# A lower bound that keeps the on-site repulsion, by freezing one spin at a time: one Si–Cl σ bond and one Si–H σ bond of chlorosilane with its Cl–Si bond stretched to 2.30 Å

Chlorosilane (ClH₃Si, SMILES Cl[SiH3]), with its Cl–Si bond stretched from 2.01 to 2.30 Å. Bond lengths in Å: Si–H5 1.46. We keep 4 electrons in 4 atom-centred combinations of RHF/cc-pVDZ orbitals, and freeze the other 30. They are 1 = sp(Cl→Si), 2 = sp(Si→Cl), 3 = sp(Si→H5), 4 = s(H5). Only the Coulomb integrals (pp|qq) and the larger exchange integrals (pq|pq) are kept, and the mean field of the others is included in h.

H = Σ h_pq E_pq + ½ Σ (pq|rs) (E_pq E_rs − δ_qr E_ps), where E_pq = a†_p↑ a_q↑ + a†_p↓ a_q↓. It is defined by these rounded integrals, in millihartree, with h_pq = h_qp and (pq|rs) = (qp|rs) = (rs|pq). Any others are zero.
h11 = −1504, h22 = −1281, h33 = −1259, h44 = −1380, h12 = −213, h13 = −41, h14 = −4, h23 = −47, h24 = −9, h34 = −288
(11|11) = 619, (11|22) = 322, (11|33) = 246, (11|44) = 195, (22|22) = 424, (22|33) = 378, (22|44) = 285, (33|33) = 472, (33|44) = 397, (44|44) = 776
(23|23) = 44

Proved bounds are rounded outwards, gaps and percentages come from the printed bounds, and a number after “at most” is rounded up. Means, estimates and other approximate numbers below are rounded one at a time, so a list of them can miss its exact total in the last digit, and one that shows as zero may just be small.

The aim is to bound the lowest energy E of 4 electrons from below, by an argument whose matrices have only one row for each orbital. Write n1 = E_11, T12 = E_12 + E_21 and so on, and |A|² = A†A.

## A trial state

For an upper bound use a Gutzwiller state ψ. Start from the determinant with these molecular orbitals, given as unnormalized combinations of orbitals 1 to 4:
two electrons in each of (50, 23, 1, −2) and (0, 1, 18, 25)
Expand it in occupations of the original orbitals, and multiply each term by g_p for every doubly occupied p, with g = (0.7, 1, 1, 0.7).
Summing exactly over its 36 determinants gives, for the occupations and the main hops,
⟨n1⟩ ≈ 1.46, ⟨n2⟩ ≈ 0.54, ⟨n3⟩ ≈ 0.88, ⟨n4⟩ ≈ 1.12, ⟨T12⟩ ≈ 1.75, ⟨T23⟩ ≈ 0.13, ⟨T34⟩ ≈ 1.95
The one-electron part of H has the mean −6483.98 and the repulsion 1966.37, both rounded up, so E ≤ −4517.6.

## Dropping the fluctuations

Measure the charges from round values near their means, δn = n − (1.5, 0.5, 0.9, 1.1), and let W = ½ Σ (pp|qq) δn_p δn_q, summed over all p and q. Each exchange integral contributes ½ (pq|pq)(T_pq² − n_p − n_q) to H. Centre its square in the same way, and let
X = 22(T23 − 0.1)²
Then
H − W − X = −3025.465 − 288.1 n1 − 166.3 n2 − 97.5 n3 − 122.1 n4 − 213 T12 − 41 T13 − 4 T14 − 42.6 T23 − 9 T24 − 288 T34
Call the matrix of this one-electron operator F. Its eigenvalues, rounded down and checked exactly, are −478, −371.2, −5.5 and 180.6. The Coulomb matrix (pp|qq) is positive definite, so dropping W and X and filling the lowest levels gives Onsager's bound, E ≥ −3025.465 − 2·478 − 2·371.2 = −4723.865.

That is about 206.3 below the upper bound, and ⟨W⟩ in ψ accounts for 161.7 of it, because hopping keeps the charges fluctuating:
⟨δn1²⟩ ≈ 0.34, ⟨δn2²⟩ ≈ 0.34, ⟨δn3²⟩ ≈ 0.41, ⟨δn4²⟩ ≈ 0.41

## How much on-site repulsion can be kept

The next argument can handle on-site terms ½ u_p δn_p², so take as much of them out of W as leaves the rest a sum of squares. Then Σ u_p c_p² can't exceed Σ (pp|qq) c_p c_q for any charges c that add up to zero. The tightest limits from moving one charge between two orbitals, along with the tightest for each orbital, are
u1 + u2 ≤ 399, u2 + u3 ≤ 140, u3 + u4 ≤ 454
W is smallest on a pattern of charges near c = (−1, 4, −4, 1), which gives the limit u1 + 16 u2 + 16 u3 + u4 ≤ 1741.
Each unit of u_p gains about ½ ⟨δn_p²⟩, and the estimates here use unrounded values. Equal values can go up to about 50, for an estimated gain of 38. By this estimate, it is better to spend where the fluctuation is largest for its coefficient in these limits. Within the limits from every possible c, we maximize a weighted sum of the √(u_p + ū), where ū is the limit for equal values. We try weighting by the fluctuations, and then by how fast each u_p raises the next argument's bound, and keep the u with the higher bound. Tuning numerically gives
u = (324, 4, 16, 372), with an estimated gain of 136.
With these values, the rest of W is smallest on a pattern of charges near c = (1, −2, 2, −1), which gives the limit u1 + 4 u2 + 4 u3 + u4 ≤ 813.
The δn add up to zero, so eliminate δn4 from W′ = W − ½ Σ u_p δn_p² and complete the square in each of the others in turn. The weights are about 155, 29 and 2.6, all positive, so W′ ≥ 0, and dropping it leaves a Hubbard model.

## Freezing one spin at a time

Let z_p = n_p − 1 and s_pσ = 2 a†_pσ a_pσ − 1, which is ±1. Then ½ u_p z_p² = Δ_p (1 + s_p↑ s_p↓), with Δ = u/4. Following Langer and Mattis, give half of this interaction to each spin. The up electrons then move in a potential ±Δ_p that the down electrons set:
K↑ = Σ M_pq (a†_p↑ a_q↑ − ½ δ_pq), with M_pq = f_pq + δ_pq Δ_p s_p↓,
and likewise for K↓. Off the diagonal, f = F. On it, f_pp = F_pp − u_p z̄_p − μ − v_p, where z̄ = z − δn is roughly the mean of z, and μ is a chemical potential, which is tuned, and usually puts zero between the filled and empty eigenvalues of f, or near a half-filled one. The terms v_p z_p are held back to cancel ones that the squares will produce, so v is adjusted to match those, both before and after the squares are rounded. Take
Δ = (81, 1, 4, 93)
z̄ = (0.5, −0.5, −0.1, 0.1)
μ = −168
v = (−41.1, 0.7, 0.1, −11.3)
Then f has the diagonal (−241, 3, 72, 20). The constant gains tr F + Σ Δ + ½ Σ u z̄² + μ Σ z, and becomes −3025.465 − 674 + 179 + 42.94 = −3477.525. So
H ≥ K↑ + K↓ − 3477.525 − 41.1 z1 + 0.7 z2 + 0.1 z3 − 11.3 z4

For two vectors χ and φ, let C = Σ χ_p a_p↑ and B = Σ (Mφ)_p a_p↑. The s_p↓ commute with every a_q↑, so B†B + BB† is just |Mφ|², and the terms with six fermion operators cancel between these two squares:
|wC + B|² + |wC† − B†|² = w² |χ|² + |Mφ|² + w ([C†, B] + [B†, C])
If the χ and φ run over dual bases, the commutators add up to 4K↑. Since s² = 1, |Mφ|² = φ·Qφ + 2 Σ Δ_p φ_p (fφ)_p s_p↓, where Q = f² + Δ². So, dividing by 4w and adding the two spins,
K↑ + K↓ ≥ −Σ (w |χ|² + φ·Qφ/w)/2 − Σ r_p z_p, with r_p = Δ_p Σ φ_p (fφ)_p/w,
where the unlabelled sums run over the basis, and each member has its own w > 0. Call the first sum the cost. The lower triangle of Q, rounded, is
1: 111708
2: 52477, 47275
3: 17155, 8130, 91640
4: 14609, 12914, −25949, 92090

## Choosing the basis

The simplest choice makes χ = φ each orbital in turn, with w = √Q_pp. The cost is then about 334 + 217 + 303 + 303 = 1157, which would give about −4635 if the terms in z still cancelled. That wastes the off-diagonal part of Q. Replacing the basis vector φ⁽ᵏ⁾ by φ⁽ᵏ⁾ − x φ⁽ʲ⁾, and χ⁽ʲ⁾ by χ⁽ʲ⁾ + x χ⁽ᵏ⁾, keeps the bases dual. To second order it is best at x = Q_jk/(w_j (w_j + w_k)), where it gains Q_jk²/(2 w_j w_k (w_j + w_k)). These are the pairs with a Q_jk that is not rounded to zero, or the twelve largest if there are more, worked out from the unrounded Q.

| j, k | x | estimated gain |
| --- | --- | --- |
| 1, 2 | 0.28 | 34.3 |
| 1, 3 | 0.08 | 2.3 |
| 1, 4 | 0.07 | 1.6 |
| 2, 3 | 0.07 | 1.0 |
| 2, 4 | 0.11 | 2.4 |
| 3, 4 | −0.14 | 6.0 |

No basis can bring the cost below the trace of √Q, which is about 1103. That is reached when Σ w χχᵀ = √Q, so take the χ from completing squares in √Q, which to first order gives the x above. We choose the basis before the last adjustment of v, and so with a Q slightly different from the one shown. The dual vectors φ form a triangular matrix. Round it to one decimal, move entries below its diagonal by 0.1 where that lowers the cost, and drop those that gain almost nothing. The χ are then the exact duals of the φ, and are shown rounded. Each w is near √(φ·Qφ/|χ|²), and each cost (w |χ|² + φ·Qφ/w)/2 is rounded up.

| φ | χ | φ·Qφ | w | cost |
| --- | --- | --- | --- | --- |
| (1, 0, 0, 0) | (1, 0.3, 0.1, 0.11) | 111708 | 317 | 352.5 |
| (−0.3, 1, 0, 0) | (0, 1, 0, 0.1) | 25843 | 160 | 161.6 |
| (−0.1, 0, 1, 0) | (0, 0, 1, −0.2) | 89326 | 293 | 304.8 |
| (−0.1, −0.1, 0.2, 1) | (0, 0, 0, 1) | 81500 | 285 | 285.5 |

They give r ≈ (−40.69, 0.42, 0.29, −11.85). Since |z_p| ≤ 1, what is left of Σ (v_p − r_p) z_p is at least −1.5. Hence
E ≥ −3477.525 − 352.5 − 161.6 − 304.8 − 285.5 − 1.5 = −4583.425
which closes 68% of the gap between Onsager's bound and the upper bound.

## Where the slack is

The lower bound is at most 65.9 below the upper bound. Evaluating each nonnegative part in ψ shows where that slack lies.

| part | slack |
| --- | --- |
| W′, the repulsion that was dropped | 26.1 |
| X, the exchange squares | 20.7 |
| the squares of the first row | 6.6 |
| the squares of the second row | 2.1 |
| the squares of the third row | 4.8 |
| the squares of the fourth row | 4.3 |
| rounding, and the leftover terms in z | 1.4 |
| rounding of the total and of the rows above | −0.1 |

## Result

So, rounding outwards, −4583.5 ≤ E ≤ −4517.6 is proved for this Hamiltonian. The window is 65.9 millihartree wide. Diagonalizing in floating point gives E ≈ −4518.7, which isn't part of the proof.

# The same method for the out-of-plane π electrons of the cation C=N[C+]=NO

The cation C₂H₃N₂O⁺ (SMILES C=N[C+]=NO, with its heavy atoms numbered from the left). Bond lengths in Å: C1–N2 1.25; C3–N4 1.19. We keep 6 electrons in 5 atom-centred combinations of RHF/6-31G orbitals, and freeze the other 30. They are 1 = p(C1), 2 = p(N2), 3 = p(C3), 4 = p(N4), 5 = p(O). Only the Coulomb integrals (pp|qq) are kept, and the mean field of the others is included in h.

H = Σ h_pq E_pq + ½ Σ (pq|rs) (E_pq E_rs − δ_qr E_ps), where E_pq = a†_p↑ a_q↑ + a†_p↓ a_q↓. It is defined by these rounded integrals, in units of 5 millihartree, with h_pq = h_qp and (pq|rs) = (qp|rs) = (rs|pq). Any others are zero.
h11 = −303, h22 = −423, h33 = −430, h44 = −468, h55 = −483, h12 = −32, h13 = 5, h14 = −1, h23 = −36, h24 = 8, h25 = −1, h34 = −38, h35 = 4, h45 = −27
(11|11) = 125, (11|22) = 72, (11|33) = 41, (11|44) = 29, (11|55) = 22, (22|22) = 154, (22|33) = 73, (22|44) = 42, (22|55) = 29, (33|33) = 133, (33|44) = 75, (33|55) = 43, (44|44) = 155, (44|55) = 72, (55|55) = 162

The aim is to bound the lowest energy E of 6 electrons from below, by an argument whose matrices have only one row for each orbital.

## A trial state

For an upper bound use a Gutzwiller state ψ. Start from the determinant with these molecular orbitals, given as unnormalized combinations of orbitals 1 to 5:
two electrons in each of (1, 0, −3, 2, 20), (−1, 0, 4, 5, 0) and (15, 20, 6, −2, 0)
Expand it in occupations of the original orbitals, and multiply each term by g_p for every doubly occupied p, with g = (0.5, 0.85, 0.75, 0.6, 0.7).
Summing exactly over its 100 determinants gives, for the occupations and the main hops,
⟨n1⟩ ≈ 0.68, ⟨n2⟩ ≈ 1.27, ⟨n3⟩ ≈ 1.03, ⟨n4⟩ ≈ 1.10, ⟨n5⟩ ≈ 1.92, ⟨T12⟩ ≈ 1.67, ⟨T23⟩ ≈ 0.66, ⟨T34⟩ ≈ 1.68, ⟨T45⟩ ≈ 0.52
The one-electron part of H has the mean −2786.778 and the repulsion 906.866, both rounded up, so E ≤ −1879.91.

## Dropping the fluctuations

Measure the charges from round values near their means, δn = n − (0.7, 1.3, 1, 1.1, 1.9), and let W = ½ Σ (pp|qq) δn_p δn_q, summed over all p and q. Then
H − W = −1300.52 − 69.7 n1 − 75.1 n2 − 75.7 n3 − 88.3 n4 − 80.9 n5 − 32 T12 + 5 T13 − T14 − 36 T23 + 8 T24 − T25 − 38 T34 + 4 T35 − 27 T45
Its eigenvalues, rounded down and checked exactly, are −133.43, −111.17, −81.78, −53.09 and −10.26. The Coulomb matrix (pp|qq) is positive definite, so dropping W and filling the lowest levels gives Onsager's bound, E ≥ −1300.52 − 2·133.43 − 2·111.17 − 2·81.78 = −1953.28.

That is about 73.37 below the upper bound, and ⟨W⟩ in ψ accounts for 52.46 of it, because hopping keeps the charges fluctuating:
⟨δn1²⟩ ≈ 0.31, ⟨δn2²⟩ ≈ 0.34, ⟨δn3²⟩ ≈ 0.35, ⟨δn4²⟩ ≈ 0.33, ⟨δn5²⟩ ≈ 0.08

## How much on-site repulsion can be kept

The next argument can handle on-site terms ½ u_p δn_p², so take as much of them out of W as leaves the rest a sum of squares. Then Σ u_p c_p² can't exceed Σ (pp|qq) c_p c_q for any charges c that add up to zero. The tightest limits from moving one charge between two orbitals, along with the tightest for each orbital, are
u1 + u2 ≤ 135, u2 + u3 ≤ 141, u3 + u4 ≤ 138, u4 + u5 ≤ 173
W is smallest on a pattern of charges near c = (1, −2, 2, −1, 0), which gives the limit u1 + 4 u2 + 4 u3 + u4 ≤ 530.
Equal values can go up to about 52.2, for an estimated gain of 36.7. Tuning numerically gives
u = (84, 36, 52, 54, 98), with an estimated gain of 40.9.
With these values, the rest of W is smallest on a pattern of charges near c = (2, −1, −1, 2, −2), which gives the limit 4 u1 + u2 + u3 + 4 u4 + 4 u5 ≤ 1049.
The δn add up to zero, so eliminate δn5 from W′ = W − ½ Σ u_p δn_p² and complete the square in each of the others in turn. The weights are about 31, 2.8, 8.7 and 1.2, all positive, so W′ ≥ 0, and dropping it leaves a Hubbard model.

## Freezing one spin at a time

Take
Δ = (21, 9, 13, 13.5, 24.5)
z̄ = (−0.3, 0.3, 0, 0.1, 0.9)
μ = −75
v = (9.7, −2.9, 0, −3.3, −21.8)
Then f has the diagonal (20.8, −8, −0.7, −15.4, −72.3). The constant gains tr F + Σ Δ + ½ Σ u z̄² + μ Σ z, and becomes −1300.52 − 389.7 + 81 + 45.36 − 75 = −1638.86. So
H ≥ K↑ + K↓ − 1638.86 + 9.7 z1 − 2.9 z2 − 3.3 z4 − 21.8 z5

The lower triangle of Q, rounded, is
1: 1924
2: −598, 2530
3: 1291, −155, 2950
4: −451, 1240, 211, 2657
5: 79, −280, 770, 2208, 6574

## Choosing the basis

The simplest choice makes χ = φ each orbital in turn, with w = √Q_pp. The cost is then about 43.9 + 50.3 + 54.3 + 51.6 + 81.1 = 281.2, which would give about −1920.1 if the terms in z still cancelled. That wastes the off-diagonal part of Q. These are the pairs with a Q_jk that is not rounded to zero, or the twelve largest if there are more, worked out from the unrounded Q.

| j, k | x | estimated gain |
| --- | --- | --- |
| 1, 2 | −0.14 | 0.86 |
| 1, 3 | 0.30 | 3.56 |
| 1, 4 | −0.11 | 0.47 |
| 1, 5 | 0.01 | 0.01 |
| 2, 3 | −0.03 | 0.04 |
| 2, 4 | 0.24 | 2.91 |
| 2, 5 | −0.04 | 0.07 |
| 3, 4 | 0.04 | 0.07 |
| 3, 5 | 0.10 | 0.50 |
| 4, 5 | 0.32 | 4.40 |

No basis can bring the cost below the trace of √Q, which is about 265.7. That is reached when Σ w χχᵀ = √Q, so take the χ from completing squares in √Q, which to first order gives the x above.

| φ | χ | φ·Qφ | w | cost |
| --- | --- | --- | --- | --- |
| (1, 0, 0, 0, 0) | (1, −0.1, 0.3, −0.1, 0.01) | 1924 | 42 | 46.22 |
| (0.1, 1, 0, 0, 0) | (0, 1, 0, 0.3, −0.08) | 2430 | 47 | 51.62 |
| (−0.3, 0, 1, 0, 0) | (0, 0, 1, 0.1, 0.14) | 2349.3 | 48 | 49.19 |
| (0.1, −0.3, −0.1, 1, 0) | (0, 0, 0, 1, 0.4) | 2058.3 | 42 | 48.87 |
| (0, 0.2, −0.1, −0.4, 1) | (0, 0, 0, 0, 1) | 4922 | 70 | 70.16 |

They give r ≈ (9.735, −2.896, 0.004, −3.341, −21.735). Since |z_p| ≤ 1, what is left of Σ (v_p − r_p) z_p is at least −0.15. Hence
E ≥ −1638.86 − 46.22 − 51.62 − 49.19 − 48.87 − 70.16 − 0.15 = −1905.07
which closes 66% of the gap between Onsager's bound and the upper bound.

## Where the slack is

The lower bound is at most 25.16 below the upper bound.

| part | slack |
| --- | --- |
| W′, the repulsion that was dropped | 11.59 |
| the squares of the first row | 1.99 |
| the squares of the second row | 1.94 |
| the squares of the third row | 2.62 |
| the squares of the fourth row | 1.29 |
| the squares of the fifth row | 5.60 |
| rounding, and the leftover terms in z | 0.14 |
| rounding of the total and of the rows above | −0.01 |

## Result

So −1905.07 ≤ E ≤ −1879.91 is proved for this Hamiltonian. The window is 25.16 wide (about 126 millihartree). Diagonalizing in floating point gives E ≈ −1881.70, which isn't part of the proof.

# The same method for the out-of-plane π electrons of the cation C=N[C+]=NO with its N2–C3 bond stretched to 1.70 Å

The cation C₂H₃N₂O⁺ (SMILES C=N[C+]=NO, with its heavy atoms numbered from the left), with its N2–C3 bond stretched from 1.22 to 1.70 Å. Bond lengths in Å: C1–N2 1.25; C3–N4 1.19. We keep 6 electrons in 5 atom-centred combinations of RHF/6-31G orbitals, and freeze the other 30. They are 1 = p(C1), 2 = p(N2), 3 = p(C3), 4 = p(N4), 5 = p(O). Only the Coulomb integrals (pp|qq) are kept, and the mean field of the others is included in h.

H = Σ h_pq E_pq + ½ Σ (pq|rs) (E_pq E_rs − δ_qr E_ps), where E_pq = a†_p↑ a_q↑ + a†_p↓ a_q↓. It is defined by these rounded integrals, in units of 5 millihartree, with h_pq = h_qp and (pq|rs) = (qp|rs) = (rs|pq). Any others are zero.
h11 = −287, h22 = −380, h33 = −400, h44 = −465, h55 = −484, h12 = −32, h13 = 2, h14 = −1, h23 = −15, h24 = 4, h25 = −1, h34 = −36, h35 = 4, h45 = −27
(11|11) = 125, (11|22) = 71, (11|33) = 35, (11|44) = 25, (11|55) = 20, (22|22) = 148, (22|33) = 58, (22|44) = 36, (22|55) = 26, (33|33) = 129, (33|44) = 74, (33|55) = 43, (44|44) = 156, (44|55) = 72, (55|55) = 163

The aim is to bound the lowest energy E of 6 electrons from below, by an argument whose matrices have only one row for each orbital.

## A trial state

For an upper bound use a Gutzwiller state ψ. Start from the determinant with these molecular orbitals, given as unnormalized combinations of orbitals 1 to 5:
two electrons in each of (0, 0, −3, 2, 20), (−2, 0, 20, 20, 1) and (19, 20, 3, −1, 0)
Expand it in occupations of the original orbitals, and multiply each term by g_p for every doubly occupied p, with g = (0.45, 0.85, 0.55, 0.8, 0.65).
Summing exactly over its 100 determinants gives, for the occupations and the main hops,
⟨n1⟩ ≈ 0.79, ⟨n2⟩ ≈ 1.20, ⟨n3⟩ ≈ 0.94, ⟨n4⟩ ≈ 1.16, ⟨n5⟩ ≈ 1.91, ⟨T12⟩ ≈ 1.76, ⟨T23⟩ ≈ 0.27, ⟨T34⟩ ≈ 1.74, ⟨T45⟩ ≈ 0.53
The one-electron part of H has the mean −2662.31 and the repulsion 845.56, both rounded up, so E ≤ −1816.75.

## Dropping the fluctuations

Measure the charges from round values near their means, δn = n − (0.8, 1.2, 0.9, 1.2, 1.9), and let W = ½ Σ (pp|qq) δn_p δn_q, summed over all p and q. Then
H − W = −1244.47 − 64.8 n1 − 74.8 n2 − 80.3 n3 − 89.2 n4 − 83.5 n5 − 32 T12 + 2 T13 − T14 − 15 T23 + 4 T24 − T25 − 36 T34 + 4 T35 − 27 T45
Its eigenvalues, rounded down and checked exactly, are −129.51, −104.29, −85.28, −46.05 and −27.49. The Coulomb matrix (pp|qq) is positive definite, so dropping W and filling the lowest levels gives Onsager's bound, E ≥ −1244.47 − 2·129.51 − 2·104.29 − 2·85.28 = −1882.63.

That is about 65.88 below the upper bound, and ⟨W⟩ in ψ accounts for 46.82 of it, because hopping keeps the charges fluctuating:
⟨δn1²⟩ ≈ 0.29, ⟨δn2²⟩ ≈ 0.29, ⟨δn3²⟩ ≈ 0.32, ⟨δn4²⟩ ≈ 0.33, ⟨δn5²⟩ ≈ 0.08

## How much on-site repulsion can be kept

The next argument can handle on-site terms ½ u_p δn_p², so take as much of them out of W as leaves the rest a sum of squares. Then Σ u_p c_p² can't exceed Σ (pp|qq) c_p c_q for any charges c that add up to zero. The tightest limits from moving one charge between two orbitals, along with the tightest for each orbital, are
u1 + u2 ≤ 131, u2 + u3 ≤ 161, u3 + u4 ≤ 137, u4 + u5 ≤ 175
W is smallest on a pattern of charges near c = (1, −2, 3, −2, 0), which gives the limit u1 + 4 u2 + 9 u3 + 4 u4 ≤ 1032.
Equal values can go up to about 56.6, for an estimated gain of 37.1. Tuning numerically gives
u = (80, 42, 56, 56, 96), with an estimated gain of 39.7.
With these values, the rest of W is smallest on a pattern of charges near c = (3, −2, −1, 2, −2), which gives the limit 9 u1 + 4 u2 + u3 + 4 u4 + 4 u5 ≤ 1572.
The δn add up to zero, so eliminate δn5 from W′ = W − ½ Σ u_p δn_p² and complete the square in each of the others in turn. The weights are about 36, 1.7, 11 and 1.2, all positive, so W′ ≥ 0, and dropping it leaves a Hubbard model.

## Freezing one spin at a time

Take
Δ = (20, 10.5, 14, 14, 24)
z̄ = (−0.2, 0.2, −0.1, 0.2, 0.9)
μ = −73
v = (7.2, −3.2, 0.9, −4, −21.1)
Then f has the diagonal (17, −7, −2.6, −23.4, −75.8). The constant gains tr F + Σ Δ + ½ Σ u z̄² + μ Σ z, and becomes −1244.47 − 392.6 + 82.5 + 42.72 − 73 = −1584.85. So
H ≥ K↑ + K↓ − 1584.85 + 7.2 z1 − 3.2 z2 + 0.9 z3 − 4 z4 − 21.1 z5

The lower triangle of Q, rounded, is
1: 1718
2: −354, 1425
3: 545, −68, 1744
4: −194, 477, 766, 2786
5: 67, −85, 673, 2530, 7068

## Choosing the basis

The simplest choice makes χ = φ each orbital in turn, with w = √Q_pp. The cost is then about 41.4 + 37.8 + 41.8 + 52.8 + 84.1 = 257.9, which would give about −1842.8 if the terms in z still cancelled. That wastes the off-diagonal part of Q. These are the pairs with a Q_jk that is not rounded to zero, or the twelve largest if there are more, worked out from the unrounded Q.

| j, k | x | estimated gain |
| --- | --- | --- |
| 1, 2 | −0.11 | 0.51 |
| 1, 3 | 0.16 | 1.03 |
| 1, 4 | −0.05 | 0.09 |
| 1, 5 | 0.01 | 0.01 |
| 2, 3 | −0.02 | 0.02 |
| 2, 4 | 0.14 | 0.63 |
| 2, 5 | −0.02 | 0.01 |
| 3, 4 | 0.19 | 1.41 |
| 3, 5 | 0.13 | 0.51 |
| 4, 5 | 0.35 | 5.27 |

No basis can bring the cost below the trace of √Q, which is about 247.4. That is reached when Σ w χχᵀ = √Q, so take the χ from completing squares in √Q, which to first order gives the x above.

| φ | χ | φ·Qφ | w | cost |
| --- | --- | --- | --- | --- |
| (1, 0, 0, 0, 0) | (1, −0.1, 0.2, −0.08, −0.02) | 1718 | 40 | 42.62 |
| (0.1, 1, 0, 0, 0) | (0, 1, 0, 0.2, −0.02) | 1371.6 | 36 | 37.78 |
| (−0.2, 0, 1, 0, 0) | (0, 0, 1, 0.2, 0.08) | 1594.6 | 39 | 40.85 |
| (0.1, −0.2, −0.2, 1, 0) | (0, 0, 0, 1, 0.4) | 2380 | 45 | 52.55 |
| (0, 0.1, 0, −0.4, 1) | (0, 0, 0, 0, 1) | 5448 | 74 | 73.82 |

They give r ≈ (7.258, −3.264, 0.932, −4.015, −21.114). Since |z_p| ≤ 1, what is left of Σ (v_p − r_p) z_p is at least −0.19. Hence
E ≥ −1584.85 − 42.62 − 37.78 − 40.85 − 52.55 − 73.82 − 0.19 = −1832.66
which closes 76% of the gap between Onsager's bound and the upper bound.

## Where the slack is

The lower bound is at most 15.91 below the upper bound.

| part | slack |
| --- | --- |
| W′, the repulsion that was dropped | 7.10 |
| the squares of the first row | 1.21 |
| the squares of the second row | 0.92 |
| the squares of the third row | 0.54 |
| the squares of the fourth row | 1.03 |
| the squares of the fifth row | 4.86 |
| rounding, and the leftover terms in z | 0.25 |

## Result

So −1832.66 ≤ E ≤ −1816.75 is proved for this Hamiltonian. The window is 15.91 wide (about 80 millihartree). Diagonalizing in floating point gives E ≈ −1817.33, which isn't part of the proof.

# The same method for the out-of-plane π electrons of the cation C=N[C+]=NO with its N2–C3 bond stretched to 3.00 Å

The cation C₂H₃N₂O⁺ (SMILES C=N[C+]=NO, with its heavy atoms numbered from the left), with its N2–C3 bond stretched from 1.22 to 3.00 Å. Bond lengths in Å: C1–N2 1.25; C3–N4 1.19. We keep 6 electrons in 5 atom-centred combinations of RHF/6-31G orbitals, and freeze the other 30. They are 1 = p(C1), 2 = p(N2), 3 = p(C3), 4 = p(N4), 5 = p(O). Only the Coulomb integrals (pp|qq) are kept, and the mean field of the others is included in h.

H = Σ h_pq E_pq + ½ Σ (pq|rs) (E_pq E_rs − δ_qr E_ps), where E_pq = a†_p↑ a_q↑ + a†_p↓ a_q↓. It is defined by these rounded integrals, in units of 5 millihartree, with h_pq = h_qp and (pq|rs) = (qp|rs) = (rs|pq). Any others are zero.
h11 = −283, h22 = −363, h33 = −317, h44 = −418, h55 = −454, h12 = −32, h23 = −1, h34 = −37, h35 = 4, h45 = −27
(11|11) = 126, (11|22) = 70, (11|33) = 25, (11|44) = 19, (11|55) = 16, (22|22) = 151, (22|33) = 35, (22|44) = 25, (22|55) = 20, (33|33) = 126, (33|44) = 73, (33|55) = 42, (44|44) = 153, (44|55) = 72, (55|55) = 161

The aim is to bound the lowest energy E of 6 electrons from below, by an argument whose matrices have only one row for each orbital.

## A trial state

For an upper bound use a Gutzwiller state ψ. Start from the determinant with these molecular orbitals, given as unnormalized combinations of orbitals 1 to 5:
two electrons in each of (0, 0, −7, 4, 50), (0, 0, 49, 50, 2) and (33, 50, 0, 0, 0)
Expand it in occupations of the original orbitals, and multiply each term by g_p for every doubly occupied p, with g = (0.6, 0.65, 0.5, 0.9, 0.65).
Summing exactly over its 36 determinants gives, for the occupations and the main hops,
⟨n1⟩ ≈ 0.74, ⟨n2⟩ ≈ 1.26, ⟨n3⟩ ≈ 0.84, ⟨n4⟩ ≈ 1.23, ⟨n5⟩ ≈ 1.93, ⟨T12⟩ ≈ 1.77, ⟨T34⟩ ≈ 1.76, ⟨T45⟩ ≈ 0.48
The one-electron part of H has the mean −2459.684 and the repulsion 775.301, both rounded up, so E ≤ −1684.38.

## Dropping the fluctuations

Measure the charges from round values near their means, δn = n − (0.7, 1.3, 0.9, 1.2, 1.9), and let W = ½ Σ (pp|qq) δn_p δn_q, summed over all p and q. Then
H − W = −1171.12 − 91.1 n1 − 93.7 n2 − 36.2 n3 − 62.6 n4 − 67.2 n5 − 32 T12 − T23 − 37 T34 + 4 T35 − 27 T45
Its eigenvalues, rounded down and checked exactly, are −124.44, −101.52, −60.79, −60.02 and −4.06. The Coulomb matrix (pp|qq) is positive definite, so dropping W and filling the lowest levels gives Onsager's bound, E ≥ −1171.12 − 2·124.44 − 2·101.52 − 2·60.79 = −1744.62.

That is about 60.24 below the upper bound, and ⟨W⟩ in ψ accounts for 45.81 of it, because hopping keeps the charges fluctuating:
⟨δn1²⟩ ≈ 0.29, ⟨δn2²⟩ ≈ 0.29, ⟨δn3²⟩ ≈ 0.32, ⟨δn4²⟩ ≈ 0.33, ⟨δn5²⟩ ≈ 0.07

## How much on-site repulsion can be kept

The next argument can handle on-site terms ½ u_p δn_p², so take as much of them out of W as leaves the rest a sum of squares. Then Σ u_p c_p² can't exceed Σ (pp|qq) c_p c_q for any charges c that add up to zero. The tightest limits from moving one charge between two orbitals, along with the tightest for each orbital, are
u1 + u2 ≤ 137, u1 + u3 ≤ 202, u3 + u4 ≤ 133, u4 + u5 ≤ 170
W is smallest on a pattern of charges near c = (0, 1, −3, 3, −1), which gives the limit u2 + 9 u3 + 9 u4 + u5 ≤ 1229.
Equal values can go up to about 61.1, for an estimated gain of 39.9. Tuning numerically gives
u = (68, 66, 66, 50, 96), with an estimated gain of 41.8.
The δn add up to zero, so eliminate δn5 from W′ = W − ½ Σ u_p δn_p² and complete the square in each of the others in turn. The weights are about 46, 1.1, 13 and 1.0, all positive, so W′ ≥ 0, and dropping it leaves a Hubbard model.

## Freezing one spin at a time

Take
Δ = (17, 16.5, 16.5, 12.5, 24)
z̄ = (−0.3, 0.3, −0.1, 0.2, 0.9)
μ = −67
v = (2.7, −8.8, 6, −3, −20.5)
Then f has the diagonal (−6.4, −37.7, 31.4, −2.6, −66.1). The constant gains tr F + Σ Δ + ½ Σ u z̄² + μ Σ z, and becomes −1171.12 − 350.8 + 86.5 + 46.24 − 67 = −1456.18. So
H ≥ K↑ + K↓ − 1456.18 + 2.7 z1 − 8.8 z2 + 6 z3 − 3 z4 − 20.5 z5

The lower triangle of Q, rounded, is
1: 1354
2: 1411, 2719
3: 32, 6, 2644
4: 0, 37, −1174, 2261
5: 0, −4, 860, 1707, 5690

## Choosing the basis

The simplest choice makes χ = φ each orbital in turn, with w = √Q_pp. The cost is then about 36.8 + 52.1 + 51.4 + 47.6 + 75.4 = 263.3, which would give about −1719.5 if the terms in z still cancelled. That wastes the off-diagonal part of Q. These are the pairs with a Q_jk that is not rounded to zero, or the twelve largest if there are more, worked out from the unrounded Q.

| j, k | x | estimated gain |
| --- | --- | --- |
| 1, 2 | 0.43 | 5.84 |
| 1, 3 | 0.01 | 0.00 |
| 2, 3 | 0.00 | 0.00 |
| 2, 4 | 0.01 | 0.00 |
| 2, 5 | 0.00 | 0.00 |
| 3, 4 | −0.23 | 2.85 |
| 3, 5 | 0.13 | 0.75 |
| 4, 5 | 0.29 | 3.30 |

No basis can bring the cost below the trace of √Q, which is about 245.8. That is reached when Σ w χχᵀ = √Q, so take the χ from completing squares in √Q, which to first order gives the x above.

| φ | χ | φ·Qφ | w | cost |
| --- | --- | --- | --- | --- |
| (1, 0, 0, 0, 0) | (1, 0.5, 0, 0, 0) | 1353.96 | 33 | 41.14 |
| (−0.5, 1, 0, 0, 0) | (0, 1, 0, 0, 0) | 1646 | 41 | 40.58 |
| (0, 0, 1, 0, 0) | (0, 0, 1, −0.3, 0.15) | 2644 | 49 | 54.24 |
| (0, 0, 0.3, 1, 0) | (0, 0, 0, 1, 0.5) | 1795 | 38 | 47.37 |
| (0, 0, −0.3, −0.5, 1) | (0, 0, 0, 0, 1) | 3918 | 63 | 62.6 |

They give r ≈ (2.67, −8.73, 5.95, −3.06, −20.50). Since |z_p| ≤ 1, what is left of Σ (v_p − r_p) z_p is at least −0.21. Hence
E ≥ −1456.18 − 41.14 − 40.58 − 54.24 − 47.37 − 62.6 − 0.21 = −1702.32
which closes 70% of the gap between Onsager's bound and the upper bound.

## Where the slack is

The lower bound is at most 17.94 below the upper bound.

| part | slack |
| --- | --- |
| W′, the repulsion that was dropped | 4.01 |
| the squares of the first row | 0.46 |
| the squares of the second row | 4.26 |
| the squares of the third row | 1.96 |
| the squares of the fourth row | 0.51 |
| the squares of the fifth row | 6.54 |
| rounding, and the leftover terms in z | 0.20 |

## Result

So −1702.32 ≤ E ≤ −1684.38 is proved for this Hamiltonian. The window is 17.94 wide (about 90 millihartree). Diagonalizing in floating point gives E ≈ −1684.52, which isn't part of the proof.